Error bounds on the dipole moment μ_z of HSCu

HSCu lies in the yz plane, with z pointing from S to Cu and H on the +y side. It has S–H = 1.36 Å, S–Cu = 2.14 Å and ∠HSCu = 93°. Ĥ is the Coulomb Hamiltonian of 6 electrons (40 more are frozen) in 10 orbitals: 16a′² 17a′² 6a″² of Hartree–Fock (RHF) in def2-TZVP, and the span of their 7 most occupied MP2 natural virtuals. Its rounded integrals define a finite-basis problem, not the continuum one. Energies are in mEh, with totals counted from E(RHF) = −2037.078 Eh. The Fock levels are 16a′ −462 (57% on S), 17a′ −346 (80% on S), 6a″ −318 (98% on S), 18a′ 347, 19a′ 403, 7a″ 501, 20a′ 502, 8a″ 591, 21a′ 595 and 9a″ 641. Percentages are uncertified weights of orbitals on atoms and, below, of vectors in excitations i → a of the RHF determinant (only the largest are listed).

ψ is the lowest of 2510 ¹A′ states (in Cs), and A is the dipole moment μ_z, Σqz over all charges q, about the centre of nuclear charge (in D). Operators are projected on these states. Enclose ⟨A⟩ in ψ from the means E, a and standard deviations σ, Δ of Ĥ, A in trial states φ: configuration interaction truncated by excitation rank. A sharp floor under the second level may be used. Bounds are rounded outwards. Widths are taken from the printed bounds; other table entries, intermediate steps and diagnostics use unrounded values.

As an exception, ratios quoted in the text come from the printed numbers. Bounds on sin θ and the margin after ± are rounded up, and the worst-case cos θ down.

The one-electron matrix of A has the rounded eigenvalues −0.14, 2.39, 2.66, …, 7.5, 8.76, 8.96, and the frozen electrons add −23.82. Filling the unrounded ones from either end with 3 pairs gives A₋ = −14 ≤ A ≤ A₊ = 26.7. Shell by shell, RHF gives −23.822 (frozen electrons) + 2×4.398 (16a′) + 2×4.589 (17a′) + 2×5.867 (6a″) ≈ 5.9. The determinant's Δ² = 2×2.82² (17a′ → 18a′) + 2×2.41² (6a″ → 7a″) + 2×2.10² (16a′ → 20a′) + 2×1.73² (17a′ → 21a′) + 2×1.24² (6a″ → 9a″) + 2×0.805² (17a′ → 19a′) + … ≈ 6.89², and its σ² = 364² is 7.4% 16a′ 17a′ → 18a′ 20a′, 6.0% 17a′ 6a″ → 7a″ 21a′ and 5.7% 17a′ 6a″ → 18a′ 7a″. The second ¹A′ level (71% 17a′ → 18a′), rounded down, is β = 336. A verified Cholesky factorization of Ĥ − β plus a rank-one term proves that only ψ lies below it (this step needs the whole matrix, and is not timed below).

Write ψ = φ cos θ + χ sin θ, with χ ⊥ φ. Any admixture of levels above β adds to the spread of φ's energy, so (Temple, Eckart) tan θ ≤ σ/(β − E), which for CISD is 93.45/(336 + 86.5): at worst, sin θ = 0.2160 and cos θ = 0.9763. If B ⪰ 0 has mean b in φ, Cauchy–Schwarz gives ⟨B⟩ ≥ ⟨ψ|B|φ⟩²/b ≥ (b cos θ − Δ sin θ)²/b for a positive bracket (Weinhold). Here a = 5.98 and Δ = 5.925. For B = A + 14 the bracket is 19.98×0.9763 − 5.925×0.2160 = 18.23, so ⟨A⟩ ≥ −14 + 18.23²/19.98 ≈ 2.6. For B = 26.7 − A the bracket is 20.72×0.9763 − 5.925×0.2160 = 18.95, so ⟨A⟩ ≤ 26.7 − 18.95²/20.72 ≈ 9.4. Without Δ, the bound a ± (A₊ − A₋) sin θ = 5.98 ± 8.79 is 2.6 times as wide.

The same steps for each trial state, with the milliseconds taken to find it, give:
φ | dimension | ms | E | σ | a | Δ | sin θ ≤ | lower | upper
RHF | 1 | <0.1 | 0.0 | 364 | 5.88 | 6.89 | 0.736 | −10.5 | 22.8
CISD | 133 | 1 | −86.5 | 93.5 | 5.98 | 5.92 | 0.216 | 2.6 | 9.4
CISDT | 600 | 27 | −86.9 | 88.0 | 5.95 | 5.91 | 0.204 | 2.8 | 9.2
CISDTQ | 1518 | 430 | −89.9 | 11.4 | 5.97 | 5.84 | 0.0268 | 5.63 | 6.30
CISDTQ5 | 2256 | 1500 | −89.9 | 7.88 | 5.96 | 5.84 | 0.0185 | 5.74 | 6.19

Every interval contains the RHF value, 5.885, so the direction of the correlation shift is not decided. ⟨A⟩ is positive, as CISD is the first to prove. The width at CISDTQ5 is 5.7 times 0.0789, the distance from RHF's 5.8847 to the uncertified true 5.9636.

Diagonalization (uncertified) gives E₀ = −89.90 and ⟨A⟩ = 5.964, and locates the slack. For some of the trial states, the table compares the bound on sin θ that an exact E₀ would allow with the true value, and then shows what the error χ is made of and how much it changes ⟨A⟩:
φ | E − E₀ | Eckart's √((E − E₀)/(β − E₀)) | true sin θ | χ | unsigned cosine of χ and (A − a)φ | linear term, sin 2θ ⟨χ, Aφ⟩ | ⟨A⟩ − a
CISD | 3.4 | 0.089 | 0.038 | 80% quadruples | 0.045 | −0.020 | −0.018
CISDT | 3.0 | 0.084 | 0.035 | 93% quadruples | 0.027 | 0.011 | 0.012
CISDTQ | 0.037 | 0.0093 | 0.0033 | 55% 5-fold excitations | 0.045 | −0.0017 | −0.0017
CISDTQ5 | 0.017 | 0.0063 | 0.0022 | 99% 6-fold excitations | 0.0082 | 0.00021 | 0.00022

At CISDT, the bound on sin θ is 5.8 times the truth: it allows for an error only 426 above E₀, while the root-mean-square excitation is 2530. For CISDT, (A − a)φ is 91% singles and χ mainly quadruples, and taking the two as parallel overstates the linear term 37-fold.

With CISDTQ5's sin θ ≤ 0.0185, other observables are bounded too:
observable | range | RHF | a | Δ | lower | upper
number of promoted electrons, the total occupation of the orbitals that RHF leaves empty | [0, 6] | 0 | 0.123 | 0.489 | 0.105 | 0.144
electron repulsion, Σ1/r_ij over pairs of the 6 active electrons (in Eh) | [3.82, 7.78] | 5.356 | 5.213 | 0.706 | 5.186 | 5.241

Varying ∠HSCu, with new orbitals, CISDTQ5 gives:
∠HSCu | β − E | σ | sin θ ≤ | range | a | Δ | lower | upper
93° | 426 | 7.88 | 0.0185 | [−14, 26.7] | 5.96 | 5.84 | 5.74 | 6.19
120° | 410 | 7.08 | 0.0173 | [−14.1, 26.7] | 5.86 | 5.86 | 5.64 | 6.07
140° | 388 | 7.06 | 0.0182 | [−13.5, 27.3] | 5.85 | 5.92 | 5.63 | 6.08
160° | 367 | 7.41 | 0.0202 | [−12.2, 27.7] | 5.94 | 5.94 | 5.69 | 6.19